Classical Heisenberg spins on the strained honeycomb lattice, with J₁, J₂, J₃, J₄ and J₄′

The infinite strained honeycomb lattice has sites (0,0), (0,2), repeated with periods (1,3) and (−1,3), with metric R² = 4x² + y². Each site has a classical unit vector S in three dimensions, and H = Σ J Sᵢ·Sⱼ, counting each pair once, with couplings labelled by symmetry class.

class | R² | example | pairs per site
1 | 4 | (0,0) to (0,2) | 1/2
2 | 5 | (1,−1) to (0,0) | 1
3 | 13 | (0,0) to (1,3) | 2
4 | 16 | (0,0) to (2,0) | 1
4′ | 16 | (0,−4) to (0,0) | 1/2

Bound the ground-state energy per site, E₀, for (J₁, J₂, J₃, J₄, J₄′) = (5, −1, 1, 1, 1), (10, −4, −1, 3, 2), (20, 14, 5, 7, −5) and (8, 6, 1, 1, 2).

Upper bounds given as decimals are rounded up. Gaps come from the printed bounds.

The Luttinger–Tisza method relaxes |S| = 1 on every site to ⟨|S|²⟩ = 1 on average. The energy is then a quadratic form in Fourier modes, so E₀ ≥ min λ(k), where λ is the lowest eigenvalue of Λ = ½ Σ J e^(ik·r), summed over the separations r from one sublattice to another. Here k·r = ux + vy, and the sublattices are those of (0,0) and (0,2). The nonzero upper entries are
Λ₁₁ = Λ₂₂ = 2J₃ cos u cos 3v + J₄ cos 2u
Λ₁₂ = (1/2)J₁ e^(2iv) + (1/2)J₂(e^(i(u−v)) + e^(i(−u−v))) + (1/2)J₄′ e^(−4iv)

Symmetric points of the zone, with some exact eigenvalues, are:
k₁ = (0°, 0°): (4J₃ + 2J₄ − J₁ − 2J₂ − J₄′)/2, (J₁ + 2J₂ + 4J₃ + 2J₄ + J₄′)/2
k₂ = (0°, 60°): (2J₂ + 2J₄ − J₁ − 4J₃ − J₄′)/2, (J₁ − 2J₂ − 4J₃ + 2J₄ + J₄′)/2
k₃ = (90°, 30°): (J₁ − 2J₄ − J₄′)/2, (J₄′ − J₁ − 2J₄)/2

For (5, −1, 1, 1, 1), in terms of each class's mean C = ⟨Sᵢ·Sⱼ⟩, the energy per site is E = (5/2)C₁ − C₂ + 2C₃ + C₄ + (1/2)C₄′ ≥ −7. A squared sum of the spins a, b, c, … of a cluster is never negative, and averaging it over the cluster's symmetry images constrains these means. Brackets give the classes of its pairs.
On the triangle a (1,−1), b (0,0), c (2,0) [ab, ac in class 2; bc in 4], L₁ = ⟨|2b + 2c − 3a|²⟩ = 17 − 24C₂ + 8C₄ ≥ 0.
On the triangle a (0,0), b (2,0), c (1,3) [ac, bc in 3; ab in 4], L₂ = ⟨|2a + 2b + 3c|²⟩ = 17 + 24C₃ + 8C₄ ≥ 0. So E + 41/8 = (1/24)L₁ + (1/12)L₂ + (5/2)(1 + C₁) + (1/2)(1 + C₄′) ≥ 0.
In floating point, λ = 1, −5, −3 at the symmetric points. The least found is −41/8, at k = (41.4°, 60°).
Coplanar spins at azimuth k·r + φ on the site at r (one φ for each sublattice), with k = (−138.6°, 0°), φ = (0°, 180°), all at polar angle 90° (as whenever none is given), have C = (−1, 0.75011107, −0.75011107, 0.12533323, −1) and E ≤ −5.1249. So −41/8 ≤ E₀ ≤ −5.1249. Relative to the size of the upper bound, the gaps were 37% (bonds) and 0.0020% (squares, at the level of rounding). The lower bound used only ⟨|S|²⟩ = 1, so it holds for every mode. The uniform mode has eigenvalue 5, so at magnetization M, E ≥ −41/8 + (81/8)M², and a field h ≥ 81/4, which adds −hM, saturates the spins.

For (10, −4, −1, 3, 2), E = 5C₁ − 4C₂ − 2C₃ + 3C₄ + C₄′ ≥ −15.
On the sites of L₁, L₃ = ⟨|3b + 3c − a|²⟩ = 19 − 12C₂ + 18C₄ ≥ 0.
On a (1,−1), b (0,0), c (0,2), d (1,3) [bc in 1; ab, cd in 2; ac, bd in 3; ad in 4′], ⟨|b + c − a − d|²⟩ = 4 + 2C₁ − 4C₂ − 4C₃ + 2C₄′, so L₄ = 2 + C₁ − 2C₂ − 2C₃ + C₄′ ≥ 0. So E + 55/6 = (1/6)L₃ + L₄ + 4(1 + C₁) ≥ 0.
Here λ = −1, −5, −7 at the symmetric points. The least found is −55/6, at k = (99.6°, 0°).
Coplanar spins with k = (99.6°, 0°), φ = (0°, 180°) have C = (−1, 0.16677, −0.16677, −0.94438, −1) and E ≤ −9.1666. So −55/6 ≤ E₀ ≤ −9.1666. The gaps were 64% (bonds) and 0.00073% (squares, at the level of rounding).

For (20, 14, 5, 7, −5), E = 10C₁ + 14C₂ + 10C₃ + 7C₄ − (5/2)C₄′ ≥ −87/2.
On a (−1,−1), b (1,−1), c (0,0), d (0,2) [cd in 1; ac, bc in 2; ad, bd in 3; ab in 4], ⟨|a + b + c + d|²⟩ = 4 + 2C₁ + 4C₂ + 4C₃ + 2C₄, so L₅ = 2 + C₁ + 2C₂ + 2C₃ + C₄ ≥ 0.
On a (1,−1), b (0,0), c (2,0), d (1,3) [ab, ac in 2; bd, cd in 3; bc in 4; ad in 4′], ⟨|a + b + c − d|²⟩ = 4 + 4C₂ − 4C₃ + 2C₄ − 2C₄′, so L₆ = 2 + 2C₂ − 2C₃ + C₄ − C₄′ ≥ 0. So E + 39/2 = 6L₅ + L₆ + 4(1 + C₁) + (3/2)(1 − C₄′) ≥ 0.
Here λ = −9/2, −19/2, −39/2 at the symmetric points. The least found is −39/2, at k₃.
Collinear spins with k = (90°, 30°), φ = (0°, 120°) have C = (−1, 0, 0, −1, 1) and E = −39/2. So E₀ = −39/2. The gaps were 123% (bonds) and 0 (squares).

For (8, 6, 1, 1, 2), E = 4C₁ + 6C₂ + 2C₃ + C₄ + C₄′ ≥ −14.
On the sites of L₁, ⟨|2a + b + c|²⟩ = 6 + 8C₂ + 2C₄, so L₇ = 3 + 4C₂ + C₄ ≥ 0.
On the sites of L₄, ⟨|a + b + c + d|²⟩ = 4 + 2C₁ + 4C₂ + 4C₃ + 2C₄′, so L₈ = 2 + C₁ + 2C₂ + 2C₃ + C₄′ ≥ 0. So E + 8 = L₇ + L₈ + 3(1 + C₁) ≥ 0.
Here λ = −8, −2, −4 at the symmetric points. The least found is −8, at k₁.
Collinear spins with k = (0°, 0°), φ = (0°, 180°) have C = (−1, −1, 1, 1, −1) and E = −8. So E₀ = −8. The gaps were 75% (bonds) and 0 (squares).